Bose–Hubbard model on the star lattice at filling 1/3

Each site of the infinite star lattice (the 3.12.12 tiling, whose triangles are joined by link bonds) holds any number of bosons, n = b†b. A site has 2 triangle bonds and 1 link bond.
H = −Σ_triangle K_ij − ½ Σ_link K_ij + Σ u_i, with K_ij = b_i†b_j + h.c. and u = 4n(n − 1).
Bound e, the lowest energy per site at mean density ⟨n⟩ = 1/3.

Bounds and percentage ranges are rounded outwards (lower ends down, upper ends up). Gaps and other percentages come from the printed numbers.

Anderson's bound writes H as a sum of overlapping cluster Hamiltonians h, each at least its lowest level. A chemical potential handles the density: replacing u by v = u + 2.5n shifts e by 5/6. Each h conserves N = Σ n, so small N can be diagonalized (levels at or near the minimum are rounded down, to certified floors). For the tail of large N, h is bounded by a sum of one-site floors, since ±K_ij ≤ n_i + n_j.
A triangle bond has h = −K₁₂ + 0.4(v₁ + v₂). On |1, 1⟩, |2, 0⟩ (symmetrized) it is [2, −2; −2, 5.2]. For N = 0…2 the lowest levels are 0, −0.0001, 1.039. For whole n the floor is 1.6n² − 1.6n ≥ 0 on each end, so h ≥ 0 for all N.
A link bond has 1/2 times the h of a triangle bond.
So e ≥ −5/6 − 0.0001 + 1/2 × (−0.0001) ≥ −0.834.

For the star of bonds around a site, let h be 0.5u + 0.9n at the centre, plus the mean of 0.35u + 0.6n − K over its 2 triangle neighbours, plus 0.15u + 0.1n − 0.25K for its link neighbour. For N = 0…4 the lowest levels are 0, −0.2309, −0.2303, −0.037, 0.55. For whole n the floor is 2n² − 2.35n ≥ n − 1.35 on the centre, 0.7n² − 0.9n ≥ n − 1.2 on each of 2 tips and 0.6n² − 0.75n ≥ n − 1.15 on one tip, so h ≥ N − 4.9, which is at least 0.1 from N = 5 on. The stars add up to H with u replaced by u + 1.6n, so e ≥ −8/15 − 0.2309 ≥ −0.765.

Trial states bound e from above. The best Gutzwiller product of one-site states that was found has probabilities P(0), P(1), … ≈ 0.675, 0.316, 0.009, <0.001, … with |⟨b⟩| = 0.54. From its unrounded amplitudes, on-site energy 0.071 and hopping −0.721 give e ≤ −0.650. Products of clusters of 2 sites, holding 1/3 of the triangle bonds and 1/3 of the link bonds, give −0.660. Those of 3 sites, holding all the triangle bonds, give −0.703.

In the table, a cluster's bonds first have equal weights within a class, each with its share of its ends. Then each u, n and bond gets its own weight. The chemical potential is optimized for every entry. Sectors up to the listed N (lower for a row's smaller clusters) are certified one by one, on symmetric states, which hold the lowest level by Perron–Frobenius. A double star is a bond and every bond that touches it. A star's rim is the bonds among its tips. 'With all neighbours' adds every adjacent site, and all bonds among them. A ball of radius 2 has the sites within two steps of one, and their bonds. Gaps from the reweighted bounds to −0.703 are relative to T = 0.740, the size of the hopping energy in the cluster product.
clusters | sites | N ≤ | states in the largest sector | e ≥ (equal) | e ≥ (reweighted) | gap | seconds
bonds | 2, 2 | 24 | 13 | −0.834 | −0.834 | 18% | 0.1
triangles + link bonds | 3, 2 | 4 | 4 | −0.834 | −0.834 | 18% | 0.04
stars | 4 | 5 | 34 | −0.771 | −0.764 | 8.2% | 0.07
stars with their rims | 4 | 5 | 34 | −0.767 | −0.763 | 8.1% | 0.08
double stars | 5, 6 | 7 | 154 | −0.759 | −0.752 | 6.6% | 0.3
triangles with all neighbours | 6 | 8 | 242 | −0.753 | −0.752 | 6.6% | 0.2
bonds with all neighbours | 5, 6 | 7 | 154 | −0.764 | −0.752 | 6.6% | 0.3
balls of radius 2 | 8 | 11 | 10266 | −0.751 | −0.738 | 4.7% | 3

Once averaged over the lattice's symmetries, a state has the same ⟨n⟩, ⟨u⟩ and ⟨K⟩ throughout each class, and reweighting exploits that. The optimum of the equally weighted balls of radius 2 has these uncertified averages:
part | averages | its best share of the class's u or K
α: 1 site of degree 3 | ⟨n⟩ = 0.31, ⟨u⟩ = 0.028 | 0.30
β: 2 sites of degree 3 | ⟨n⟩ = 0.34, ⟨u⟩ = 0.033 | 0.37
γ: 1 site of degree 3 | ⟨n⟩ = 0.32, ⟨u⟩ = 0.019 | 0.19
δ: 2 sites of degree 1 | ⟨n⟩ = 0.30, ⟨u⟩ = 0.030 | 0.05
ε: 2 sites of degree 2 | ⟨n⟩ = 0.35, ⟨u⟩ = 0.011 | 0.09
2 triangle bonds α–β | ⟨K⟩ = 0.62 | 0.55
1 link bond α–γ | ⟨K⟩ = 0.36 | 0.62
1 triangle bond β–β | ⟨K⟩ = 0.64 | 0.16
2 link bonds β–δ | ⟨K⟩ = 0.56 | 0.38
2 triangle bonds γ–ε | ⟨K⟩ = 0.66 | 0.29
1 triangle bond ε–ε | ⟨K⟩ = 0.70 | <0.01
After reweighting, ⟨u⟩ = 0.028 on sites, ⟨K⟩ = 0.64 on triangle bonds and ⟨K⟩ = 0.49 on link bonds. Leaving the weights of n, of u or of the bonds unoptimized gives −0.746, −0.742 or −0.748. With all weights free, also making equivalent sites agree on every P(n) up to n = 4 adds nothing visible. At the reweighted optimum (−0.738) the 8-site cluster has N = 2 and 3 with weights 0.33 and 0.67, and P(n) ≈ 0.670, 0.326, 0.004, <0.001, … on a site of degree 3, against 0.671, 0.325, 0.004, <0.001, … in the cluster product. Thus −0.738 ≤ e ≤ −0.703, and the Gutzwiller bound is too high by 7.1% to 12% of T.

With the hopping scaled by s, using reweighted balls of radius 2:
s | e ≥ | Gutzwiller e ≤ | its largest |⟨b⟩|
1/4 | −0.179 | −0.145 | 0.49
1/2 | −0.362 | −0.304 | 0.51
3/4 | −0.548 | −0.473 | 0.53
5/4 | −0.931 | −0.833 | 0.54
3/2 | −1.126 | −1.021 | 0.55
2 | −1.521 | −1.405 | 0.56
As e is concave in s, the true hopping energy at s = 1 is at least (−1.521 + 0.703)/1 = −0.818 and at most (−0.703 + 0.179)/0.75 < −0.698.